Exactly solvable pieces for the spin-5/2 Heisenberg model on a modulated body-centred cubic lattice, J = (1/2, 1, 3/4)

Spins 5/2 sit on an infinite body-centred cubic lattice with a periodic pattern of couplings. Its 3D cell has three sites (A, B1, B2), and B1(−1,1,0) is B1 shifted by (−1,1,0) cells. Each cell's twelve bonds form three symmetry classes:
class 1, J₁ = 1/2: A–B1, A–B1(−1,1,0), A–B2, A–B2(1,1,0) (making sheets)
class 2, J₂ = 1: A–B1(−1,0,0), A–B1(0,1,0), A–B2(1,0,0), A–B2(0,1,0) (making sheets)
class 3, J₃ = 3/4: B1–B2(0,0,1), B1–B2(1,0,1), B1–B2(0,−1,1), B1–B2(1,−1,1) (making sheets)
H = Σ J Sᵢ·Sⱼ counts each bond once, with ħ = 1. Bound the ground-state energy per site, e.

Decimal bounds are rounded outwards (lower ones down, upper ones up). Gaps and percentages come from the printed numbers.

Let cₖ be the mean of ⟨S·S⟩ over class k. The classes have 4/3, 4/3 and 4/3 bonds per site, so e = (2/3)c₁ + (4/3)c₂ + c₃. An operator inequality on a small piece, averaged over its symmetry copies, constrains c₁, c₂ and c₃ in any state. Minimizing e under such constraints gives a lower bound. A piece's sites are numbered as listed, and a sum of spins shares its letter with its quantum number.

Single bonds allow −35/4 ≤ c₁, c₂, c₃ ≤ 25/4, so e ≥ −105/4, with the optimum c = (−35/4, −35/4, −35/4).

Stars.
(a) On the four-arm star {A, B1(−1,0,0), B1(0,1,0), B2(1,0,0), B2(0,1,0)}, K = S₂+S₃+S₄+S₅ and T = S₁+K give S₁·K = (1/2)T(T+1) − (1/2)K(K+1) − 35/8, with minimum −55/2 at (K, T) = (10, 15/2) (next −25 at (9, 13/2), then −45/2 at (8, 11/2)). Its four bonds of class 2 give 4c₂ ≥ −55/2, which the last optimum's −35 violates.
(b) On the six-arm star {B1, A(1,0,0), A(0,−1,0), B2(0,0,1), B2(1,0,1), B2(0,−1,1), B2(1,−1,1)}, K = S₂+…+S₇ and T = S₁+K give S₁·K = (1/2)T(T+1) − (1/2)K(K+1) − 35/8, with minimum −40 at (K, T) = (15, 25/2) (next −75/2 at (14, 23/2), then −35 at (13, 21/2)). Its bonds 1–2, 1–3 (class 2) and 1–4, 1–5, 1–6, 1–7 (class 3) give 2c₂ + 4c₃ ≥ −40, which the last optimum's −105/2 violates.
(c) On the eight-arm star {A, B1, B2, B1(−1,0,0), B1(0,1,0), B2(1,0,0), B2(0,1,0), B1(−1,1,0), B2(1,1,0)}, K = S₂+…+S₉ and T = S₁+K give S₁·K = (1/2)T(T+1) − (1/2)K(K+1) − 35/8, with minimum −105/2 at (K, T) = (20, 35/2) (next −50 at (19, 33/2), then −95/2 at (18, 31/2)). Its bonds 1–2, 1–3, 1–8, 1–9 (class 1) and 1–4, 1–5, 1–6, 1–7 (class 2) give 4c₁ + 4c₂ ≥ −105/2, which the last optimum's −70 violates.
By (a), (b) and (c), e = (1/24)(4c₂) + (1/4)(2c₂ + 4c₃) + (1/6)(4c₁ + 4c₂) ≥ −55/48 − 10 − 35/4 = −955/48, now at c = (−25/4, −55/8, −105/16).

Complete multipartite pieces.
(d) On the square {A, B2(0,0,1), B1(−1,0,0), B1(0,1,0)} (opposite corners first), K = S₁+S₂, L = S₃+S₄ and T = K+L give K·L = (1/2)T(T+1) − (1/2)L(L+1) − (1/2)K(K+1), with minimum −30 at (K, L, T) = (5, 5, 0) (next −29 at (5, 5, 1)). Its bonds 1–3, 1–4 (class 2) and 2–3, 2–4 (class 3) give 2c₂ + 2c₃ ≥ −30, which the last optimum's −215/8 satisfies.
They gain nothing, as c = (−25/4, −55/8, −105/16) still satisfies all 9 inequalities kept for these pieces. The others aren't listed here.

Trial states give upper bounds.
Put B1 and B2 down and A up, reversing with each step along the third axis. Then 4 of 4, 4 of 4 and 4 of 4 bonds are antiparallel, so c = (−25/4, −25/4, −25/4) and e ≤ −75/4 = −18.75.
On each antiparallel bond, with i up and j down, now apply exp(−2iθ SˣᵢSʸⱼ), and write s = sin θ, u = cos θ. These gates commute, and a partner of spin S shortens a site's mean spin by u^(2S). Summing 2S over a site's partners gives m = 40. With g = uᵐ⁻¹, a gated bond's ⟨S·S⟩ is multiplied by gᵢgⱼ + s(gᵢ + gⱼ):
  c₁ = −(25/4)u⁷⁸ − (25/2)su³⁹
  c₂ = −(25/4)u⁷⁸ − (25/2)su³⁹
  c₃ = −(25/4)u⁷⁸ − (25/2)su³⁹
At s = 0.03, c ≈ (−6.4028, −6.4028, −6.4028) and e ≤ −19.2084.

Each row keeps the pieces above it, except in the last column. Gaps run from the exact fractions above to the −19.2084 of the gated state, relative to its magnitude.
pieces added | inequalities kept for these pieces (the strongest for each left side) | e ≥ | gap | e ≥ from these and single bonds
single bonds | 6 | −26.2500 | 37% | −26.2500
stars | 20 | −19.8959 | 3.6% | −19.8959
complete multipartite pieces | 9 | −19.8959 | 3.6% | −21.4584
The last column also rests on:
  c₁ + 2c₂ + 3c₃ ≥ −85/2, from equal weights on the complete bipartite graph of 2 + 3 sites {A, B2(0,0,1), B1, B1(−1,0,0), B1(0,1,0)}
  4c₁ + 4c₂ ≥ −55, from equal weights on the complete bipartite graph of 2 + 4 sites {A, A(1,0,0), B1, B1(0,1,0), B2(1,0,0), B2(1,1,0)}
  for complete multipartite pieces, e = (1/4)(2c₂ + 2c₃) + (1/6)(c₁ + 2c₂ + 3c₃) + (1/8)(4c₁ + 4c₂) ≥ −15/2 − 85/12 − 55/8 = −515/24
Of the inequalities kept in all rows together, 23 aren't printed above, as no bound in the table needs them.

So −19.8959 ≤ e ≤ −19.2084. The gated state leaves slack 1.8888 in (a), 1.5832 in (b) and 1.2776 in (c). Multiplied by 1/24, 1/4 and 1/6, that is 11%, 58% and 31% of the gap of 0.6875. With e ≤ −19.2084, single bonds and the lettered inequalities force c₁ ≤ −5.218; −6.875 ≤ c₂ ≤ −4.050; −7.975 ≤ c₃ ≤ −5.875.

Varying J₁ alone also uses:
  4c₁ ≥ −55/2, from equal weights on the four-arm star {A, B1, B2, B1(−1,1,0), B2(1,1,0)}
  2c₁ + 2c₂ + 4c₃ ≥ −105/2, from equal weights on the eight-arm star {B1, A, A(1,0,0), A(0,−1,0), B2(0,0,1), A(1,−1,0), B2(1,0,1), B2(0,−1,1), B2(1,−1,1)}
The bound is then a broken line:
J₁ | optimal c | e ≥
0 to 1 | (−25/4, −55/8, −105/16) | −755/48 − (25/3)J₁
1 to 2 | (−55/8, −25/4, −105/16) | −715/48 − (55/6)J₁